Li²⁺ in a spherical cavity: Temple and Lehmann bounds

In atomic units, H = −½∇² − 3/r acts in the 3D continuum region r < 4, with ψ = 0 at r = 4. Enclose E, the lowest level with ℓ = 2. Levels are counted within that sector.

Bounds, including intermediate ones, are rounded outwards (lower ones down, upper ones up). Gaps and percentages come from the printed numbers.

If E < ρ ≤ E₂, the second level, then (H − E)(H − ρ) ≥ 0. That gives Temple's E ≥ ⟨H⟩ − variance/(ρ − ⟨H⟩) whenever ⟨H⟩ < ρ. Removing the wall at r = 4 lowers every level, to the Coulomb level n = 2 + 2 = 4, so E₂ ≥ −3²/(2·4²) ≥ −0.2813. A share 0.44 of the kinetic energy holds −3/r above its level n = 3, −0.5/0.44. The other 0.56 sees the empty cavity, whose second level exceeds 2.584, so E₂ ≥ 0.56·2.584 − 0.5/0.44 ≥ 0.3106. The tangent 3/r ≤ 2/r² + 9/8 turns the empty cavity's Bessel order 5/2 into 3/2. That function's second positive zero exceeds 7.725, so E₂ ≥ 7.725²/32 − 9/8 ≥ 0.7398. Rounding down, take ρ = 0.7.

Put r = 4x and write the radial function as r² f(x). On 0 < x < 1,
  Hf = [−x f″ − 6f′ − 24f]/(32x).
The measure is x⁶ dx, and f needs f(1) = 0. The first three basis functions are
  f₁ = 1 − x,  Hf₁ = −(9/16)/x + 3/4
  f₂ = x − x²,  Hf₂ = −(3/16)/x − 5/16 + (3/4)x
  f₃ = x² − x³,  Hf₃ = −7/16 + (3/4)x²
i, j | ⟨fᵢ, fⱼ⟩ | ⟨fᵢ, Hfⱼ⟩ | ⟨Hfᵢ, Hfⱼ⟩
1, 1 | 1/252 | 0 | 27/8960
1, 2 | 1/360 | 1/2688 | 9/2560
2, 2 | 1/495 | 13/20160 | 19/4480
1, 3 | 1/495 | 1/1920 | 1/256
2, 3 | 1/660 | 47/63360 | 37/7680
3, 3 | 1/858 | 13/15840 | 47/8448

Alone, f₁ has ⟨H⟩ = 0 ≈ 0.000 and variance 0.7594. Subtracting 0.7594/0.7 ≈ 1.085 gives E ≥ −1.09.
The 2×2 secular equation 5376ε² − 8800ε − 2475 = 0 has roots −0.24467 and 1.8816 (rounded up), so E ≤ −0.24467. Lehmann's vector, which maximizes the Temple bound, is near
  f = 4f₁ − 3f₂ = 4 − 7x + 3x²,
  Hf = −(27/16)/x + 63/16 − (9/4)x,
with ⟨H⟩ = −693/3328 ≈ −0.20823 and variance 0.09050. Subtracting 0.09050/0.9082 ≈ 0.09965 gives E ≥ −0.3079.
The 3×3 secular equation 28672ε³ − 168960ε² + 103488ε + 42471 = 0 has roots −0.27813, 1.0375 and 5.1336 (rounded up), so E ≤ −0.27813. Lehmann's vector is near
  f = 9f₁ − 13f₂ + 5f₃ = 9 − 22x + 18x² − 5x³,
  Hf = −(21/8)/x + 69/8 − (39/4)x + (15/4)x²,
with ⟨H⟩ = −10257/38672 ≈ −0.26523 and variance 0.02344. Subtracting 0.02344/0.9652 ≈ 0.02429 gives E ≥ −0.2896.

More polynomials close the gap, which is given relative to Δ = E₂ − E ≈ 1.27:
functions | Ritz upper | Temple with Ritz's vector | Lehmann lower | gap/Δ | seconds
1 | 0.1 | −1.1 | −1.1 | 0.94 | 0.001
2 | −0.244 | −0.440 | −0.304 | 0.047 | 0.002
3 | −0.278 | −0.313 | −0.289 | 0.0087 | 0.003
4 | −0.2811 | −0.2840 | −0.2824 | 0.0010 | 0.003
6 | −0.2812499 | −0.2812535 | −0.2812515 | 1.3e-6 | 0.007
8 | −0.28124999999 | −0.28125000092 | −0.28125000037 | 3.0e-10 | 0.009

The lower bound that each floor gives, with three functions (the last is min Hψ/ψ for a polynomial with one node):
floor | ρ | Lehmann
free atom | −0.2813 | no bound
shared kinetic energy | 0.3106 | −0.3000
inverse-square tangent | 0.7398 | −0.2882
local energy | 0.99 | −0.2822
At ρ = 0.7, raising the lower bound from −0.289 to −0.28125000037 closes 70% of the 3-function gap.

The sector's lowest level of H + gr² is concave in g, with slope ⟨r²⟩. Local-energy bounds put it above −0.275727 at g = 0.001, above −0.286787 at g = −0.001 and below −0.281249 at g = 0. The two chords give 5.522 ≤ ⟨r²⟩ ≤ 5.538.